The saturation field of a Heisenberg magnet on a graph of five sites and seven bonds

Site i has spin sᵢ and spin vector Sᵢ (ħ = 1). When −BΣᵢ Sᵢᶻ is added, the fully polarized state is a ground state exactly when B ≥ B*. Enclose B* for
  (a) H = S₁·S₂ + S₁·S₃ + S₁·S₄ + S₂·S₅ + S₃·S₄ + S₃·S₅ + S₄·S₅, with spin 1 on sites 1 and 5; 2 on sites 2, 3 and 4
  (b) H = 3S₁·S₂ + 3S₁·S₃ + 3S₁·S₄ + 3S₂·S₅ + S₃·S₄ + 3S₃·S₅ + 3S₄·S₅, with all spins 3/2
  (c) H = 4S₁·S₂ + 4S₁·S₃ + 4S₁·S₄ + 4S₂·S₅ + 3S₃·S₄ + 4S₃·S₅ + 4S₄·S₅, with all spins 1/2
  (d) H = S₁·S₂ + S₁·S₃ + S₁·S₄ + S₂·S₅ + S₃·S₄ + S₃·S₅ + S₄·S₅, with all spins 1/2

(a) Put nᵢ = sᵢ − Sᵢᶻ ≥ 0 and let J be the couplings. Counted from the polarized state, the energy is Σ Jnᵢnⱼ + Σ (B − Σⱼ Jsⱼ)nᵢ plus the transverse exchange. With |A|² = A†A, that exchange is the cross part of W/2, where
  W = (1/3)|S₁⁺ + 3S₂⁺ + S₅⁺|² + (1/2)|S₁⁺ + 2S₃⁺ + S₄⁺ + S₅⁺|² + (1/6)|S₁⁺ + 3S₄⁺ + S₅⁺|² + |S₁⁺ − S₅⁺|².
The rest of W is Σ κᵢSᵢ⁻Sᵢ⁺, and Sᵢ⁻Sᵢ⁺ = nᵢ(2sᵢ + 1 − nᵢ) ≤ 2sᵢnᵢ. Both W and Σ Jnᵢnⱼ are nonnegative and can be dropped. So no number of flips lowers the energy once B ≥ Σⱼ Jsⱼ + κᵢsᵢ at every site:
site | Σⱼ Jsⱼ | κᵢ | field
1 | 6 | 1/3 + 1/2 + 1/6 + 1 = 2 | 8
2 | 2 | 3 | 8
3 | 4 | 2 | 8
4 | 4 | 1/2 + 3/2 = 2 | 8
5 | 6 | 1/3 + 1/2 + 1/6 + 1 = 2 | 8
So B* ≤ 8.

One magnon, made by Σ uᵢSᵢ⁻, lowers the energy if B < Σ Jsᵢsⱼ(uᵢ − uⱼ)²/Σ sᵢuᵢ². With u = (3, −1, −1, −1, 3),
  B* ≥ [12·4²]/[2·3² + 6·1²] = 8. The bounds meet, so B* = 8.

(b) Now
  W = |S₁⁺ + 3S₂⁺ + S₅⁺|² + (1/5)|5S₁⁺ + 3S₃⁺ + 3S₄⁺ − S₅⁺|² + (3/10)|3S₃⁺ + 3S₄⁺ + 4S₅⁺|² + (7/2)|S₃⁺ − S₄⁺|².
It is enough that B reach these fields:
site | Σⱼ Jsⱼ | κᵢ | field
1 | 27/2 | 1 + 5 = 6 | 45/2
2 | 9 | 9 | 45/2
3 | 21/2 | 9/5 + 27/10 + 7/2 = 8 | 45/2
4 | 21/2 | 9/5 + 27/10 + 7/2 = 8 | 45/2
5 | 27/2 | 1 + 1/5 + 24/5 = 6 | 45/2
So B* ≤ 45/2.

With u = (3, −2, −2, −2, 3),
  B* ≥ [(81/2)·5²]/[3·3² + (9/2)·2²] = 45/2 = 22.5. The bounds meet, so B* = 45/2 = 22.5.

(c) Now
  W = (4/3)|S₁⁺ + 3S₂⁺ + S₅⁺|² + (4/15)|5S₁⁺ + 3S₃⁺ + 3S₄⁺ − S₅⁺|² + (2/5)|3S₃⁺ + 3S₄⁺ + 4S₅⁺|² + 3|S₃⁺ − S₄⁺|².
It is enough that B reach these fields:
site | Σⱼ Jsⱼ | κᵢ | field
1 | 6 | 4/3 + 20/3 = 8 | 10
2 | 4 | 12 | 10
3 | 11/2 | 12/5 + 18/5 + 3 = 9 | 10
4 | 11/2 | 12/5 + 18/5 + 3 = 9 | 10
5 | 6 | 4/3 + 4/15 + 32/5 = 8 | 10
So B* ≤ 10.

With u = (3, −2, −2, −2, 3),
  B* ≥ [6·5²]/[3² + (3/2)·2²] = 10. The bounds meet, so B* = 10.

(d) Now
  W = (1/3)|S₁⁺ + 3S₂⁺ + S₅⁺|² + (1/2)|S₁⁺ + 2S₃⁺ + S₄⁺ + S₅⁺|² + (1/6)|S₁⁺ + 3S₄⁺ + S₅⁺|² + |S₁⁺ − S₅⁺|².
It is enough that B reach these fields:
site | Σⱼ Jsⱼ | κᵢ | field
1 | 3/2 | 1/3 + 1/2 + 1/6 + 1 = 2 | 5/2
2 | 1 | 3 | 5/2
3 | 3/2 | 2 | 5/2
4 | 3/2 | 1/2 + 3/2 = 2 | 5/2
5 | 3/2 | 1/3 + 1/2 + 1/6 + 1 = 2 | 5/2
So B* ≤ 5/2.

With u = (3, −2, −2, −2, 3),
  B* ≥ [(3/2)·5²]/[3² + (3/2)·2²] = 5/2 = 2.5. The bounds meet, so B* = 5/2 = 2.5.